Ground-state phase diagram of the Ising model on the simple cubic lattice

The infinite simple cubic lattice consists of the integer points (x, y, z), with metric R² = x² + y² + z². Each site has a spin σ = ±1, and H = Σ J σᵢσⱼ + Σ Y σᵢσⱼσₖσₗ, counting each pair once, with couplings labelled by symmetry class. Y acts on every image of the square (0,0,0), (1,0,0), (0,1,0), (1,1,0) (3 per site).

class | R² | example | pairs per site
1 | 1 | (0,0,0) to (1,0,0) | 3
2 | 2 | (0,0,0) to (1,1,0) | 6

Bound the ground-state energy per site, E₀, for all real J₁, J₂ and Y.

With spatial averages C = ⟨σᵢσⱼ⟩ and U = ⟨σᵢσⱼσₖσₗ⟩, the energy per site is E = 3J₁C₁ + 6J₂C₂ + 3YU. An inequality that holds in every state of a small cluster can be averaged over all the cluster's symmetry images. That makes it a linear constraint on these moments in any configuration, periodic or not. Below, a, b, c, … are the values on a cluster's sites, in order, and brackets give the classes of their pairs.

On the equilateral triangle a (1,0,0), b (0,1,0), c (0,0,1) [all pairs in class 2], ⟨(a+b+c)²⟩ = 3 + 6C₂ ≥ 1, as the sum is odd, so L₁ = 1 + 3C₂ ≥ 0.
On the square a (0,0,0), b (1,0,0), c (0,1,0), d (1,1,0), add these lines, whose means follow the arrows:
  −(ad + bc) → −2C₂
  abcd → U
Over 2⁴ states the least sum is −1, so L₂ = 1 − 2C₂ + U ≥ 0.
On the square a (0,0,0), b (1,0,0), c (0,1,0), d (1,1,0) [ab, ac, bd, cd in class 1; ad, bc in 2; abcd in U], ⟨(1−a)(1+b)(1+c)(1−d) + (1+a)(1−b)(1−c)(1+d)⟩ = 2 − 8C₁ + 4C₂ + 2U, so L₃ = 1 − 4C₁ + 2C₂ + U ≥ 0.
On the sites of L₃, ⟨(1−a)(1−b)(1−c)(1−d) + (1+a)(1+b)(1+c)(1+d)⟩ = 2 + 8C₁ + 4C₂ + 2U, so L₄ = 1 + 4C₁ + 2C₂ + U ≥ 0.

These, with the obvious 1 − U ≥ 0, enclose a polytope with 6 vertices. As E is linear, its least value at a vertex bounds E₀ from below.

vertex | k with Lₖ = 0 | C₁ | C₂ | U | E
I | 2, 3 | 1 | 1 | 1 | 3J₁ + 6J₂ + 3Y
II | 1, 3 | 1/3 | −1/3 | 1 | J₁ − 2J₂ + 3Y
III | 1, 4 | −1/3 | −1/3 | 1 | 3Y − J₁ − 2J₂
IV | 2, 4 | −1 | 1 | 1 | 6J₂ + 3Y − 3J₁
V | 2, 3, 4 | 0 | 0 | −1 | −3Y
VI | 1, 3, 4 | 0 | −1/3 | −1/3 | −2J₂ − Y

Periodic structures realize these:
I: σ = +1 everywhere.
II: σ = −1 only where z ≡ 0 mod 2 (2-site cell).
III: σ = −1 only where y + z ≡ 0 mod 2 (2-site cell).
IV: σ = −1 only where x + y + z ≡ 0 mod 2 (2-site cell, rock-salt order).
V: σ = +1 only at (0,0,0), with periods (1,1,1), (1,−1,1), (−1,1,1) (4-site cell).
VI: σ = −1 only at (0,0,0), (1,0,0), (0,0,1), (0,1,1), with periods (2,0,0), (0,2,0), (0,0,2) (8-site cell).

As all 6 are realized, the bound is always exact. A realized vertex is a ground state wherever no adjacent vertex (in brackets) is lower:
I: J₁ + 4J₂ ≤ 0 (II), J₁ ≤ 0 (IV), J₁ + 2J₂ + 2Y ≤ 0 (V).
II: J₁ + 4J₂ ≥ 0 (I), J₁ ≤ 0 (III), J₁ + 4Y ≤ 0 (VI).
III: J₁ ≥ 0 (II), 4J₂ ≥ J₁ (IV), J₁ ≥ 4Y (VI).
IV: J₁ ≥ 0 (I), J₁ ≥ 4J₂ (III), J₁ ≥ 2J₂ + 2Y (V).
V: J₁ + 2J₂ + 2Y ≥ 0 (I), 2J₂ + 2Y ≥ J₁ (IV), Y ≥ J₂ (VI).
VI: J₁ + 4Y ≥ 0 (II), 4Y ≥ J₁ (III), J₂ ≥ Y (V).

The last table starts from the box in which each moment has its own range, and admits the Lₖ by cluster size. It counts the region's vertices and those that a structure realizes. The searches whose results were kept took 1 s.

inequalities | vertices | realized | relative volume
none | 8 | 2 | 6.48
up to 3 sites | 8 | 2 | 4.32
up to 4 sites | 6 | 6 | 1.00